Lower bounds from smaller clusters, for a negative biexciton with hole mass 12 and electron mass 1

Five point charges move in continuous three-dimensional space, with H = Σ pᵢ²/2mᵢ + Σᵢ<ⱼ qᵢqⱼ/rᵢⱼ and ħ = 1. Particles 1 to 5 have charges +1, +1, −1, −1, −1 and masses 12, 12, 1, 1, 1. E is the bottom of the spectrum, at zero total momentum. No exclusion principle is imposed, as if identical particles were bosons or all had different internal states. Labels such as 13 name groups of particles. Bound E by splitting H.

Bounds are rounded outwards (lower ones down, upper ones up). Gaps, and percentages of them, come from the printed numbers.

If H is split into pieces, E is at least the sum of their ground energies. An attraction −g/r with kinetic energy νk²/2, where the momentum k is conjugate to the separation, has the ground energy −g²/(2ν). An isolated pair has ν = 1/mᵢ + 1/mⱼ:
attracting pairs | g | ν | energy alone
13, 14, 15, 23, 24, 25 | 1 | 13/12 | −6/13

Drop the repulsions (12, 34, 35, 45) and divide each particle's kinetic energy equally among its attractions. Rounded down, the pairs get ν₁₃ = ν₁₄ = ν₁₅ = ν₂₃ = ν₂₄ = ν₂₅ = 0.5277, so E ≥ −½[6 × 1/0.5277] ≥ −5.6851. Tuning the shares was found to gain under 1%.

At zero total momentum p₁ can be eliminated, and any combination Σcₙpₙ with cⱼ − cᵢ = 1 (and c₁ = 0) is conjugate to the separation of i and j. A semidefinite program picks
k₁₃ = 0.207p₂ + p₃ + 0.121p₄ + 0.121p₅, ν₁₃ = 0.647
k₁₄ = 0.207p₂ + 0.121p₃ + p₄ + 0.121p₅, ν₁₄ = 0.647
k₁₅ = 0.207p₂ + 0.121p₃ + 0.121p₄ + p₅, ν₁₅ = 0.647
k₂₃ = −0.207p₂ + 0.793p₃ − 0.086p₄ − 0.086p₅, ν₂₃ = 0.647
k₂₄ = −0.207p₂ − 0.086p₃ + 0.793p₄ − 0.086p₅, ν₂₄ = 0.647
k₂₅ = −0.207p₂ − 0.086p₃ − 0.086p₄ + 0.793p₅, ν₂₅ = 0.647
To three decimals, Σνk² is 0.166p₂² + 1.082p₃² + 1.082p₄² + 1.082p₅² + 0.166p₂·p₃ + 0.166p₂·p₄ + 0.166p₂·p₅ + 0.165p₃·p₄ + 0.165p₃·p₅ + 0.165p₄·p₅, and twice the kinetic energy is 0.167p₂² + 1.083p₃² + 1.083p₄² + 1.083p₅² + 0.167p₂·p₃ + 0.167p₂·p₄ + 0.167p₂·p₅ + 0.167p₃·p₄ + 0.167p₃·p₅ + 0.167p₄·p₅. Unrounded, the latter minus the former is positive semidefinite. So E ≥ −½[6 × 1/0.647] ≥ −4.6368.

A triple can also keep part of a repulsion. Each takes a positive part of the kinetic form, which fixes its three ν (rounded here, with their shares of the isolated values; the rest of each is spent in triples that lack that pair). Its energy is at least inf (hφ)/φ for its Hamiltonian h and any φ > 0 (Barta). Here log φ is a polynomial of 255 terms in compactified distances, and Bernstein expansions verify the infimum. With optimized shares:
134 (and likewise 135, 145, 234, 235, 245): potential −0.365/r₁₃ − 0.365/r₁₄ + 0.5/r₃₄, with ν₁₃ = 0.2618 (24%), ν₁₄ = 0.2618 (24%), ν₃₄ = 0.1616 (8.1%). Its pair 13 alone would have −0.2544, and the triple is above −0.25480.
123 (and likewise 124, 125): potential −0.27/r₁₃ − 0.27/r₂₃ + (1/3)/r₁₂, with ν₁₃ = 0.2615 (24%), ν₂₃ = 0.2615 (24%), ν₁₂ < 0.0001. Its pair 13 alone would have −0.1394, and the triple is above −0.14028.
So E ≥ −6 × 0.25480 − 3 × 0.14028 ≥ −1.9497.

From above, 300 correlated Gaussians give E ≤ −1.0848, in ball arithmetic. Relative to that energy:
pieces | E ≥ | gap | seconds
pairs, equal shares | −5.6851 | 424% | –
pairs, mixed momenta | −4.6368 | 327% | 0.02
triples | −1.9497 | 80% | 41
Thus −1.9497 ≤ E ≤ −1.0848, from the row for triples. Triples close 76% of the gap that pairs leave.

The rest is uncertified. The triples' own trial energies add up to −1.9447, so up to about 0.58% of their gap comes from bounding them, and the rest from the splitting. With the repulsions dropped, the best triples would give about −4.43. In the Gaussian state the repulsion is 0.549 (12) and 1.16 (34, 35, 45), or 48% of the pairs' gap of 3.5520. Each triple's mean in that state exceeds its bound. The last column is the loss, relative to |E|, of the best splitting without that triple and its copies.
triple | mean | excess, over all copies | loss without it
134 (×6) | −0.13977 | 0.69018 | 92%
123 (×3) | −0.08209 | 0.17457 | 38%

The relaxations' optimal ⟨1/r⟩, beside the Gaussian state's:
pairs | coupling | pairs' optimum | triples' optimum | Gaussians
12 | +1 | dropped | 0.30 | 0.549
13, 14, 15, 23, 24, 25 | −1 | 1.55 | 0.70 | 0.647
34, 35, 45 | +1 | dropped | under 0.003 | 0.387